Uncertainty principles compared for a three-term power-law potential in two dimensions

(a) A particle in two dimensions has H = −∇² + V with V = r⁴/4 + 4r² − 2/r (ħ²/2m = 1). E₀ is its lowest energy with angular momentum ℓ = 2. Find which inequalities for the kinetic energy T bound E₀, and how well.
(b) As in (a), with V = r⁴/4 + 4r² − 10/r.
(c) As in (a), with V = r⁴/4 + 4r² − 16/r.

Bounds are rounded outwards (lower ones down, upper ones up). Gaps and percentages come from the rounded numbers as printed.

(a) Writing ψ = r²e^(2iθ)f(r) makes f a radial function in 6 dimensions, with ∇²f = f″ + 5f′/r and weight r⁵.

The radial field r^q has divergence (q + 5)r^(q − 1), so Cauchy–Schwarz gives 4T⟨r^(2q)⟩ ≥ (q + 5)²⟨r^(q − 1)⟩². The power means ⟨r^k⟩^(1/k) grow with k.

Hardy, q = −1. T ≥ 4⟨1/r²⟩, so H ≥ U = r⁴/4 + 4r² − 2/r + 4/r², and
  r²(U − 152/25) = r⁶/4 + 4r⁴ − 152r²/25 − 2r + 4 = (r − 9/10)²(r⁴/4 + 9r³/20 + 1843r²/400 + 7929r/1000 + 19681/8000) + 2(r − 1)² + 1147r/200000 + 5839/800000 ≥ 0
gives E₀ ≥ 152/25 = 6.08.

Coulomb, q = 0. With s = 1/⟨1/r⟩, T ≥ 25/(4s²), while ⟨r⁴⟩ ≥ s⁴, ⟨r²⟩ ≥ s² and ⟨1/r⟩ = 1/s. So ⟨H⟩ ≥ F = s⁴/4 + 4s² − 2/s + 25/(4s²), and
  s²(F − 42/5) = s⁶/4 + 4s⁴ − 42s²/5 − 2s + 25/4 = (s − 1)²(s⁴/4 + s³/2 + 19s²/4 + 9s + 5/8) + (169/40)(s − 15/13)² ≥ 0
gives E₀ ≥ 42/5 = 8.4.

Heisenberg, q = 1. With s = √⟨r²⟩, T ≥ 9/s². But ⟨1/r⟩ ≥ 1/s points the wrong way for −2/r, so the minimum of s⁴/4 + 4s² − 2/s + 9/s², about 10.79, is not shown to be a bound. Numerically it lies above E₀.

Sharing T. A share α holds off the attraction, as αT − 2⟨1/r⟩ ≥ −4/(25α) by q = 0, and the rest uses q = 1, with s = √⟨r²⟩ and T ≥ 9/s². The best share is near 0.15. For α = 1/6 the rest is at least F = s⁴/4 + 4s² + 15/(2s²), and
  s²(F − 91/8) = s⁶/4 + 4s⁴ − 91s²/8 + 15/2 = (s² − 5/4)²(s²/4 + 1311/320) + (169/320)(s² − 75/52)² ≥ 0
gives E₀ ≥ −24/25 + 91/8 = 2083/200 = 10.415.

Upper bound. The mean energy of any trial state is at least E₀. The state f = e^(−a²r²/2) has ⟨rⁿ⁺²⟩/⟨rⁿ⟩ = (n + 6)/(2a²) and ⟨r⟩ = 15√π/(16a), and kinetic energy 3a². So ⟨H⟩ = 3a² + 3/a⁴ + 12/a² − 3√π·a/4, which has a minimum near a = 1.54, and a = 31/20 gives E₀ ≤ 2883/400 + 480000/923521 + 4800/961 − 93√π/80 < 10.6616.

So 10.4150 ≤ E₀ ≤ 10.6616, a gap of 3.5% of the kinetic energy (7.14). Numerically (uncertified) E₀ ≈ 10.65759. On the same scale the lower bounds 6.0800, 8.4000 and 10.4150 miss it by 64%, 32% and 3.4%, and the upper by 0.056%.

(b) Hardy, q = −1. T ≥ 4⟨1/r²⟩, so H ≥ U = r⁴/4 + 4r² − 10/r + 4/r², and
  r²(U + 17/4) = r⁶/4 + 4r⁴ + 17r²/4 − 10r + 4 = r(r − 2/3)²(r³/4 + r²/3 + 13r/3 + 152/27) + (3185/324)(r − 124/195)² + 1184/47385 ≥ 0
gives E₀ ≥ −17/4 = −4.25.

Coulomb, q = 0. With s = 1/⟨1/r⟩, T ≥ 25/(4s²), while ⟨r⁴⟩ ≥ s⁴, ⟨r²⟩ ≥ s² and ⟨1/r⟩ = 1/s. So ⟨H⟩ ≥ F = s⁴/4 + 4s² − 10/s + 25/(4s²), and
  s²(F + 1/8) = s⁶/4 + 4s⁴ + s²/8 − 10s + 25/4 = (s − 5/6)²(s⁴/4 + 5s³/12 + 9s²/2 + 36s/5 + 9) + s⁴/48 + 23s³/2160 ≥ 0
gives E₀ ≥ −1/8 > −0.13.

Heisenberg, q = 1. With s = √⟨r²⟩, T ≥ 9/s². But ⟨1/r⟩ ≥ 1/s points the wrong way for −10/r, so the minimum of s⁴/4 + 4s² − 10/s + 9/s², about 3.239, is not shown to be a bound. Numerically it lies above E₀.

Sharing T. A share α holds off the attraction, as αT − 10⟨1/r⟩ ≥ −4/α by q = 0, and the rest uses q = 1, with s = √⟨r²⟩ and T ≥ 9/s². The best share is near 0.62. For α = 2/3 the rest is at least F = s⁴/4 + 4s² + 3/s², and
  s²(F − 85/12) = s⁶/4 + 4s⁴ − 85s²/12 + 3 = (s² − 1)²(s²/4 + 1/3) + (25/6)(s² − 4/5)² ≥ 0
gives E₀ ≥ −6 + 85/12 = 13/12 > 1.08.

Upper bound. The state f = e^(−a²r²/2) has ⟨rⁿ⁺²⟩/⟨rⁿ⟩ = (n + 6)/(2a²) and ⟨r⟩ = 15√π/(16a), and kinetic energy 3a². So ⟨H⟩ = 3a² + 3/a⁴ + 12/a² − 15√π·a/4, which has a minimum near a = 1.84, and a = 7/4 gives E₀ ≤ 147/16 + 768/2401 + 192/49 − 105√π/16 < 1.80.

So 1.08 ≤ E₀ ≤ 1.80, a gap of 6.9% of the kinetic energy (10.5). Numerically (uncertified) E₀ ≈ 1.505. On the same scale the lower bounds −4.25, −0.13 and 1.08 miss it by 55%, 16% and 4.0%, and the upper by 2.8%.

(c) Hardy, q = −1. T ≥ 4⟨1/r²⟩, so H ≥ U = r⁴/4 + 4r² − 16/r + 4/r², and
  r²(U + 121/8) = r⁶/4 + 4r⁴ + 121r²/8 − 16r + 4 = (r − 1/2)²(r⁴/4 + r³/4 + 67r²/16 + 33r/8 + 135/16) + (625/64)(r − 11/25)² ≥ 0
gives E₀ ≥ −121/8 > −15.13.

Coulomb, q = 0. With s = 1/⟨1/r⟩, T ≥ 25/(4s²), while ⟨r⁴⟩ ≥ s⁴, ⟨r²⟩ ≥ s² and ⟨1/r⟩ = 1/s. So ⟨H⟩ ≥ F = s⁴/4 + 4s² − 16/s + 25/(4s²), and
  s²(F + 224/27) = s⁶/4 + 4s⁴ + 224s²/27 − 16s + 25/4 = (s − 2/3)²(s⁴/4 + s³/3 + 13s²/3 + 152s/27 + 1124/81) + 241/2916 ≥ 0
gives E₀ ≥ −224/27 > −8.30.

Heisenberg, q = 1. With s = √⟨r²⟩, T ≥ 9/s². But ⟨1/r⟩ ≥ 1/s points the wrong way for −16/r, so the minimum of s⁴/4 + 4s² − 16/s + 9/s², about −3.347, is not shown to be a bound. Numerically it lies above E₀.

Sharing T. A share α holds off the attraction, as αT − 16⟨1/r⟩ ≥ −256/(25α) by q = 0, and the rest uses q = 1, with s = √⟨r²⟩ and T ≥ 9/s². The best share is near 0.83. For α = 4/5 the rest is at least F = s⁴/4 + 4s² + 9/(5s²), and
  s²(F − 82/15) = s⁶/4 + 4s⁴ − 82s²/15 + 9/5 = (s² − 2/3)²(s²/4 + 179/60) + (27/20)(s² − 16/27)² ≥ 0
gives E₀ ≥ −64/5 + 82/15 = −22/3 > −7.34.

Upper bound. The state f = e^(−ar) has ⟨rⁿ⁺¹⟩/⟨rⁿ⟩ = (n + 6)/(2a), and kinetic energy a². So ⟨H⟩ = a² + 189/(4a⁴) + 42/a² − 32a/5, which has a minimum near a = 3.97, and a = 4 gives E₀ ≤ 16 + 189/1024 + 21/8 − 128/5 = −34767/5120 < −6.79.

So −7.34 ≤ E₀ ≤ −6.79, a gap of 3.6% of the kinetic energy (15.3). Numerically (uncertified) E₀ ≈ −6.964. On the same scale the lower bounds −15.13, −8.30 and −7.34 miss it by 53%, 8.7% and 2.5%, and the upper by 1.1%.